Using the spin of an open shell in a 2-RDM bound: 7 electrons in 6 orbitals of the radical N=[C]Cl with its H–N–C–Cl dihedral at 180°

The radical CHClN (SMILES N=[C]Cl), with its H–N–C–Cl dihedral at 180°. Bond lengths in Å: N–C 1.24; C–Cl 1.66. We keep 7 electrons in 6 localized ROHF/def2-SVP orbitals of the doublet, and freeze the other 24. Filled in the mean field: 1 = σ(C–Cl), 2 = sp(N) − sp(C), 3 = π(N–C). Half filled: 4 = sp(N) + sp(C). Empty: 5 = π*(N–C), 6 = σ*(C–Cl).

H = Σ h_pq E_pq + ½ Σ (pq|rs)(E_pq E_rs − δ_qr E_ps), where E_pq = a_p†a_q + b_p†b_q, and a and b annihilate up and down electrons. Our bounds are for this finite model, defined by these rounded integrals, with h_pq = h_qp, (pq|rs) = (qp|rs) = (rs|pq) and all others zero. Repulsion integrals under 10 were replaced by their mean field. All energies are in millihartree.
h11 = −3241, h22 = −3046, h33 = −3021, h44 = −2676, h55 = −2748, h66 = −2366, h12 = 21, h14 = −108, h16 = −372, h24 = 16, h26 = 7, h35 = −10, h46 = 121
(11|11) = 677, (11|22) = 283, (11|33) = 340, (11|44) = 429, (11|55) = 410, (11|66) = 569, (22|22) = 621, (22|33) = 492, (22|44) = 376, (22|55) = 465, (22|66) = 322, (33|33) = 523, (33|44) = 390, (33|55) = 500, (33|66) = 367, (44|44) = 520, (44|55) = 445, (44|66) = 429, (55|55) = 530, (55|66) = 429, (66|66) = 550
(13|13) = 12, (14|14) = 41, (15|15) = 24, (16|16) = 121, (23|23) = 31, (24|24) = 78, (25|25) = 35, (26|26) = 19, (34|34) = 15, (35|35) = 145, (36|36) = 10, (45|45) = 31, (46|46) = 38, (56|56) = 24
(11|14) = −25, (11|16) = 42, (11|24) = −50, (11|35) = −97, (11|46) = 44, (22|14) = 18, (22|16) = 52, (22|24) = 93, (22|26) = −29, (22|35) = 106, (22|46) = −57, (33|14) = 21, (33|16) = 73, (33|24) = 31, (33|35) = 54, (33|46) = −43, (44|12) = −13, (44|14) = 56, (44|16) = 78, (44|24) = −71, (44|26) = 23, (44|35) = −68, (44|46) = −21, (55|14) = 32, (55|16) = 94, (55|46) = −31, (66|14) = −14, (66|16) = 62, (66|24) = −44, (66|26) = 15, (66|35) = −85, (66|46) = 13
(13|15) = −16, (13|45) = −10, (13|56) = −14, (14|16) = 38, (14|24) = −19, (14|35) = −13, (15|25) = −11, (15|34) = −10, (15|36) = −12, (15|45) = 17, (15|56) = 20, (16|24) = −16, (16|35) = −36, (16|46) = −29, (23|25) = 17, (23|45) = 16, (24|26) = −30, (24|35) = 78, (25|34) = 16, (26|35) = −27, (34|45) = −15, (35|46) = −13, (36|56) = −13

How cheaply can we narrow the window on the energy E of the lowest doublet, and how much comes from its spin alone? The variational 2-RDM (two-electron reduced density matrix) lower bound, or bootstrap, is a semidefinite program. Its unknowns are the one- and two-body moments (expectation values), and it minimizes ⟨H⟩ under conditions that the true state meets. The moments that it finds, the minimizer, need not be those of any state. They can be taken real, and averaged over spin rotations and the changes of orbitals' signs that leave H unchanged. For an open shell, averaging over rotations makes the program smaller but the bound weaker. We start with the sum rules ⟨N⟩ = 7, ⟨E_pq N⟩ = 7⟨E_pq⟩ and ⟨S²⟩ = ¾, and with ⟨O†O⟩ ≥ 0 for every O that removes two electrons (the P condition), adds two (Q) or moves one (G). Our plan from the start is to take the state with Sz = S in place of the average over rotations. In the first step we compare that with some cheap conditions, and then we set a target for the gap. At each later step we try further conditions, going on to larger ones, up to a limit, if none gains much. We shortlist them by their results, and from that list keep the cheapest that meets the target, or else the cheapest that gains at least two thirds as much as the best.

For orbital 1, say, α1 = a1†a1, β1 = b1†b1, α1′ = 1 − α1, n1 = E11, m1 = 2 − n1, and S1 is its spin. A configuration lists the number of electrons in each orbital. The upper bound comes from a trial state, here the lowest doublet eigenvector, at −12894.64. Its main configurations, with their weights rounded down, are 222100 94.3%, 220120 2.5%, 211210 1.1%, 221110 0.53%, 022102 0.40%, 212200 0.21%. Numbers are computed in floating point unless they are called proved. Proved bounds are rounded outwards. Unproved energies and gains can be off by 1 in their last digit, as we round them so that they add up. Working uses the printed numbers, an expectation value given without working uses the unrounded moments, and a 0 may be a small number rounded.

Step 1. P, Q and G give −12904.34, which leaves a gap of 9.70. We show a few of the moments, rounded, in units of 10⁻⁴. We mostly pick ones that differ a lot from the trial state's, or that a test below depends on.
moment | meaning | trial state | minimizer
m1n5 | holes in σ(C–Cl) times electrons in π*(N–C) | 41 | 247
m3n5 | holes in π(N–C) times electrons in π*(N–C) | 1246 | 1424
n5n6 | electrons in π*(N–C) times electrons in σ*(C–Cl) | 43 | 216
S3·S4 | spin correlation of π(N–C) and orbital 4 | −37 | 27
E61² | a pair from σ(C–Cl) to σ*(C–Cl) | −1300 | −1564
E42E53 | electrons from orbital 2 to orbital 4 and from π(N–C) to π*(N–C) | −1408 | −1570
E43E54 | electrons from π(N–C) to orbital 4 and from orbital 4 to π*(N–C) | 982 | 1372
Against the trial state, the minimizer changes the terms of H that move no electrons by +11.7. Among the others, it saves most on moving a pair from σ(C–Cl) to σ*(C–Cl) (−3.2), then two electrons from orbital 2 and π(N–C) to orbital 4 and π*(N–C) (−3.0), then two electrons from σ(C–Cl) and orbital 4 to π*(N–C) (−1.9).

To find the numbered tests, we scan thousands of simple inequalities and equations at the minimizer, and pick a few that it breaks, favouring short ones with a large estimated gain.

Erdahl's T2 condition is ⟨O†O + OO†⟩ ≥ 0 for any sum O of products of a creator followed by two annihilators. The three-body terms cancel.
(1) This tests the amplitude for moving an electron from π(N–C) to π*(N–C) with the T2 operators u = a4†a3a5, v = b4†a3b3 and w = b4†a5b5, writing (u,v) for ⟨u†v + vu†⟩.
(u,u) = ⟨α3α4′α5 + α3′α4α5′⟩ = ⟨α5 + α3′α4 − α3′α5 − α4α5⟩ = 436 + 219 − 389 − 247 = 19
(v,v) = ⟨α3β3β4′ + α3′β3′β4⟩ = ⟨1 − α3′ − β3′ − β4 + α3′β3′ + α3′β4 + β3′β4⟩ = 10000 − 393 − 393 − 5079 + 272 + 236 + 219 = 4862
(w,w) = ⟨β4′α5β5 + β4α5′β5′⟩ = ⟨β4 − β4α5 − β4β5 + α5β5⟩ = 5079 − 255 − 247 + 374 = 4951
(u,v) = ⟨a5†b4†b3a4⟩ = 461
(u,w) = ⟨−a4†b5†b4a3⟩ = −461
(v,w) = ⟨a5†b5†b3a3⟩ = −1593
For O = 16u − v + w, (O,O) = 256(19) + 4862 + 4951 − 32(461) + 32(−461) − 2(−1593) = −11641, which is impossible. The trial state gives 4601. Mixing in 11641/16242 ≈ 72% of the trial state would repair it, so alone it can close at most that much of the gap.

T1 is like T2, but for products of three annihilators. T2′ extends T2 by letting each of its two squares add its own single annihilators, on any of the same orbitals, to O. Braces limit O to some orbitals. Three sets in braces give the orbitals for each of O's three factors. Doublet or quartet limits O to that spin.
A condition's cost is its number of Lagrange multipliers: one for an equation or inequality, and r(r + 1)/2 for each spin block with r rows, which makes 2034 for P, Q and G. Its least eigenvalue is that of its matrix at the current minimizer, in the moments' units, with a row for each distinct product of operators. Its gain is the rise in the bound when we add it and solve again.
Instead of averaging over rotations, we can take the member |ψ⟩ of the multiplet with Sz = S. Its up and down moments are then separate unknowns, the sum rules say that N↑ − 4, N↓ − 3 and S₊ = Σ a_p†b_p annihilate it, and each block has one change in Sz instead of one spin.
To search for good orbitals for a type of condition, we estimate the gains of many choices, solve with up to three of the most promising, and list the best. Other candidates may just take the orbitals of a numbered test. In all we solve with 10 conditions, and list 7.
condition | cost | least eigenvalue | gain
(1) alone | 1 | – | 0.59
T2 on {4}†{3,5}{3,5} | 11 | −88 | 0.89
T1 on {1,3,4,5} | 220 | −87 | 1.27
quartet T2 on {1,2,3,4,5}†{1,5,6}{3,5,6} | 465 | −37 | 1.54
T1 on {1,3,5}{2,4,5}{1,2,3,5,6} | 1446 | −96 | 3.14
T2′ on {1,3,5}†{4,5}{1,2,3,5} | 1771 | −135 | 2.75
P, Q and G for Sz = S | 5772 | – | 5.37
Taking Sz = S gains most in this table, but we put a low cap on the others' cost. Adding all of T1 instead would gain 6.33 at a cost of 2695. As planned, we take Sz = S from now on, and the gap falls to 4.33. We set a target of 0.5.

Step 2.
moment | meaning | trial state | minimizer
m1n5 | holes in σ(C–Cl) times electrons in π*(N–C) | 41 | 178
m1n6 | holes in σ(C–Cl) times electrons in σ*(C–Cl) | 214 | 284
α4 − β4 | spin density of orbital 4 | 9757 | 9699
α5 − β5 | spin density of π*(N–C) | 100 | 138
E61² | a pair from σ(C–Cl) to σ*(C–Cl) | −1300 | −1447

(2) X = β4 + β6 − β1′ takes integer values, so X(X − 1) ≥ 0.
⟨½X(X − 1)⟩ = ⟨β1′ − β1′β4 − β1′β6 + β4β6⟩ = 84 − 35 − 74 + 17 = −8, which is impossible. The trial state gives 6.2. So alone it can close at most 8/14.2 ≈ 56% of the gap.

(3) In a doublet, the spins of orbital 4 and π*(N–C) are correlated equally along every axis, since S4·S5 − 3 S4z S5z has spin 2, which can't couple ½ to ½.
⟨S4·S5 − 3 S4z S5z⟩ = ⟨−½ α4α5 + ½ β4α5 + ½ α4β5 − a4†b5†b4a5 − ½ β4β5⟩ = −½(413) + ½(152) + ½(322) − 11 − ½(77) = −19, which is impossible.

We can ask that a few orbitals have a positive reduced density matrix, with only the electron numbers and spins that the other orbitals can complete. Its higher moments are new unknowns, shared with any other condition on those orbitals. Spin-resolved P, Q and G count only the part of O|ψ⟩ whose spin equals its Sz = M ≥ 0. With O′ = [S₊, O] and O″ = [S₊, O′], its squared norm is ⟨O†O⟩ − ⟨O′†O′⟩/(2M + 2) + ⟨O″†O″⟩/(2(2M + 2)(2M + 3)). The quadrupole sum rules say that all two-body operators of spin 2 have zero expectation in a doublet.
We solve with 13 conditions, and list 9.
condition | cost | least eigenvalue | gain
(2) alone | 1 | – | 0.03
quadrupole sum rules | 120 | – | 0.36
density matrix of {1,4,6} | 218 | – | 0.58
T1 on {1,2,4,6} | 620 | −23 | 0.86
spin-resolved P | 786 | −9.3 | 0.01
spin-resolved Q | 786 | −12 | 0.16
T2 on {1,2,6} | 1422 | −16 | 0.16
T2 on {2,3,5}†{1,4,6}{1,4,6} | 1422 | −29 | 0.71
spin-resolved G | 3294 | −22 | 0.57
We keep the density matrix of {1,4,6}, and the gap falls to 3.75.

Step 3.
moment | meaning | trial state | minimizer
m1n5 | holes in σ(C–Cl) times electrons in π*(N–C) | 41 | 160
n5n6 | electrons in π*(N–C) times electrons in σ*(C–Cl) | 43 | 166
α4 − β4 | spin density of orbital 4 | 9757 | 9710
α5 − β5 | spin density of π*(N–C) | 100 | 125
E61² | a pair from σ(C–Cl) to σ*(C–Cl) | −1300 | −1415

(4) In a doublet, the spins of π*(N–C) and σ*(C–Cl) are correlated equally along every axis, since 3 S5z S6z − S5·S6 has spin 2, which can't couple ½ to ½.
⟨3 S5z S6z − S5·S6⟩ = ⟨½ α5α6 − ½ β5α6 − ½ α5β6 + a5†b6†b5a6 + ½ β5β6⟩ = ½(36) − ½(61) − ½(40) + 2 + ½(29) = −16, which is impossible.

We solve with 17 conditions, and list 11.
condition | cost | least eigenvalue | gain
T1 on {1,2,6} | 92 | −12 | 0.12
quadrupole sum rules | 120 | – | 0.32
density matrix of {1,2,6} | 218 | – | 0.30
T1 on {1,2,4,6} | 620 | −22 | 0.55
spin-resolved Q | 786 | −11 | 0.10
spin-resolved P | 786 | −9.9 | 0.04
T2 on {1,6}†{3,5}{1,3,5,6} | 1300 | −25 | 0.32
T2 on {1,2,6} | 1422 | −8.7 | 0.08
T1 on {1,2,4,5,6} | 2660 | −25 | 0.94
spin-resolved G | 3294 | −21 | 0.50
T2′ on {1,3,6}†{1,3}{3,5,6} | 3432 | −27 | 0.25
We keep T1 on {1,2,4,5,6}, and the gap falls to 2.81.

Step 4.
moment | meaning | trial state | minimizer
m1n5 | holes in σ(C–Cl) times electrons in π*(N–C) | 41 | 125
n5n6 | electrons in π*(N–C) times electrons in σ*(C–Cl) | 43 | 145
α4 − β4 | spin density of orbital 4 | 9757 | 9712
α5 − β5 | spin density of π*(N–C) | 100 | 118
E42E53 | electrons from orbital 2 to orbital 4 and from π(N–C) to π*(N–C) | −1408 | −1483
Against the trial state, the minimizer changes the terms of H that move no electrons by +4.79. Among the others, it saves most on moving two electrons from orbital 2 and π(N–C) to orbital 4 and π*(N–C) (−1.18), then a pair from π(N–C) to π*(N–C) (−0.96), then two electrons from σ(C–Cl) and π(N–C) to π*(N–C) and σ*(C–Cl) (−0.91).

(5) In a doublet, the spins of σ(C–Cl) and σ*(C–Cl) are correlated equally along every axis, since S1·S6 − 3 S1z S6z has spin 2, which can't couple ½ to ½.
⟨S1·S6 − 3 S1z S6z⟩ = ⟨½ α1′α6 − ½ β1′α6 − ½ α1′β6 − a1†b6†b1a6 + ½ β1′β6⟩ = −3, which is impossible.

(6) This tests the amplitude for moving two electrons from σ(C–Cl) and π*(N–C) to π(N–C) and σ*(C–Cl) with the T1 operators u = b1a5b6, v = b1b5a6, w = b1b4a5 and x = b3a6b6.
(u,u) = ⟨β1α5β6 + β1′α5′β6′⟩ = ⟨β1′ − β1′α5 − β1′β6 + α5β6⟩ = 80 − 38 − 63 + 32 = 11
(v,v) = ⟨β1β5α6 + β1′β5′α6′⟩ = ⟨β1′ − β1′β5 − β1′α6 + β5α6⟩ = 80 − 34 − 74 + 45 = 17
(w,w) = ⟨β1β4α5 + β1′β4′α5′⟩ = ⟨β1′ − β1′β4 − β1′α5 + β4α5⟩ = 80 − 19 − 38 + 139 = 162
(x,x) = ⟨β3α6β6 + β3′α6′β6′⟩ = ⟨β3′ − β3′α6 − β3′β6 + α6β6⟩ = 382 − 41 − 29 + 64 = 376
(u,v) = ⟨−a5†b6†b5a6⟩ = 1
(u,w) = ⟨b6†b4β1′ − b6†b4α5⟩ = 20 − (−12) = 32
(u,x) = ⟨a6†b3†b1a5⟩ = 71
(v,w) = ⟨a6†b5†b4a5⟩ = 10
(v,x) = ⟨−b3†b6†b5b1⟩ = −58
(w,x) = 0
For O = 5u − 2v − w − x, (O,O) = 25(11) + 4(17) + 162 + 376 − 20(1) − 10(32) − 10(71) + 4(10) + 4(−58) + 2(0) = −361, which is impossible. The trial state gives 238. So alone it can close at most 361/599 ≈ 60% of the gap.

We solve with 16 conditions, and list 12. From a long list like this one we also drop some at random, but never the best of all.
condition | cost | least eigenvalue | gain
(6) alone | 1 | – | 0.08
(6) with any coefficients | 10 | −12 | 0.09
quadrupole sum rules | 120 | – | 0.23
T1 on {1,2,4,6} | 620 | 0 | 0.00
spin-resolved P | 786 | −6.7 | 0.01
spin-resolved Q | 786 | −7.7 | 0.07
density matrices of {1,2,4}, {1,2,6}, {1,3,4} and {2,4,6} | 872 | – | 0.15
T2 on {1,3,4} | 1422 | −9.2 | 0.01
T2 on {1,6}†{1,3,5}{3,5,6} | 1796 | −16 | 0.21
spin-resolved G | 3294 | −14 | 0.24
T2 on {1,3,5,6}†{1,5,6}{1,3,5,6} | 7740 | −22 | 0.36
all of T1 | 8610 | −30 | 1.76
The last addition has cut the gain of T1 on {1,2,4,6} from 0.55 to 0.00. We keep all of T1, and the gap falls to 1.05.

Step 5.
moment | meaning | trial state | minimizer
m1n5 | holes in σ(C–Cl) times electrons in π*(N–C) | 41 | 73
n5n6 | electrons in π*(N–C) times electrons in σ*(C–Cl) | 43 | 83
α2 − β2 | spin density of orbital 2 | 133 | 145
α4 − β4 | spin density of orbital 4 | 9757 | 9733
E42E53 | electrons from orbital 2 to orbital 4 and from π(N–C) to π*(N–C) | −1408 | −1475

condition | cost | least eigenvalue | gain
quadrupole sum rules | 120 | – | 0.04
spin-resolved P | 786 | −0.08 | 0.00
spin-resolved Q | 786 | −1.4 | 0.02
spin-resolved G | 3294 | −2.8 | 0.03
T2 on {1,3,5,6}†{1,5,6}{1,3,5,6} | 7740 | 1.7 | 0.00
T2 on {2,5,6}†{3,5,6}{2,3,4,5} | 8412 | −1.4 | 0.01
T2 on {1,2,4,6} | 8432 | −1.5 | 0.01
T2 on {1,3,4,5,6}†{3,5}{1,2,3,4,6} | 21810 | −5.8 | 0.13
T2 on {2,3,4,5,6} | 33350 | −5.3 | 0.09
T2 on {1,2,3,4,5,6}†{3,5}{1,2,3,4,5,6} | 33420 | −9.3 | 0.49
We keep T2 on {1,2,3,4,5,6}†{3,5}{1,2,3,4,5,6}, and the gap falls to 0.56.

Step 6.
moment | meaning | trial state | minimizer
m1n5 | holes in σ(C–Cl) times electrons in π*(N–C) | 41 | 61
n5n6 | electrons in π*(N–C) times electrons in σ*(C–Cl) | 43 | 68
α3 − β3 | spin density of π(N–C) | −15 | −10
α4 − β4 | spin density of orbital 4 | 9757 | 9745
E42E53 | electrons from orbital 2 to orbital 4 and from π(N–C) to π*(N–C) | −1408 | −1427

condition | cost | least eigenvalue | gain
quadrupole sum rules | 120 | – | 0.04
spin-resolved Q | 786 | −0.56 | 0.01
spin-resolved P | 786 | −0.08 | 0.01
spin-resolved G | 3294 | −1.5 | 0.02
T2 on {1,3,4,5,6}†{3,5}{1,2,3,4,6} | 21810 | 0.30 | 0.00
T2 on {1,2,3,4,6} | 33350 | −2.4 | 0.04
T2 on {1,2,3,4,5,6}†{1,2,4,5,6}{1,2,4,5,6} | 47970 | −2.7 | 0.07
We keep T2 on {1,2,3,4,5,6}†{1,2,4,5,6}{1,2,4,5,6}, and the gap falls to 0.49.

That meets the target. All three spin-resolved conditions and the quadrupole sum rules, in place of our additions, would leave 3.33. Leaving out each addition in turn would lose 0.00, 0.00, 0.17, 0.40 and 0.07. So T1 on {1,2,4,5,6}, the costliest that the target can spare, could now be dropped, which would save 2660 and leave a gap of 0.49. For comparison, P, Q and G for Sz = S would leave 1.05 with all of T1 at a cost of 8610, or 0.07 with all of T2′ at a cost of 109632.

For the conditions that we kept, the Lagrange multipliers write H as a constant plus terms with nonnegative expectation values (a sum-of-squares certificate, too long to print). Rounding them and the trial state, checking in exact arithmetic and rounding the result outwards proves −12895.13 ≤ E ≤ −12894.63.
Evaluating the certificate in the trial state shows where the remaining gap is, rounded so as to add up: 0.01 in P, 0.04 in Q, 0.14 in G, 0.11 in all of T1, 0.11 in T2 on {1,2,3,4,5,6}†{3,5}{1,2,3,4,5,6} and 0.08 in T2 on {1,2,3,4,5,6}†{1,2,4,5,6}{1,2,4,5,6}. The other conditions have under 0.01 each.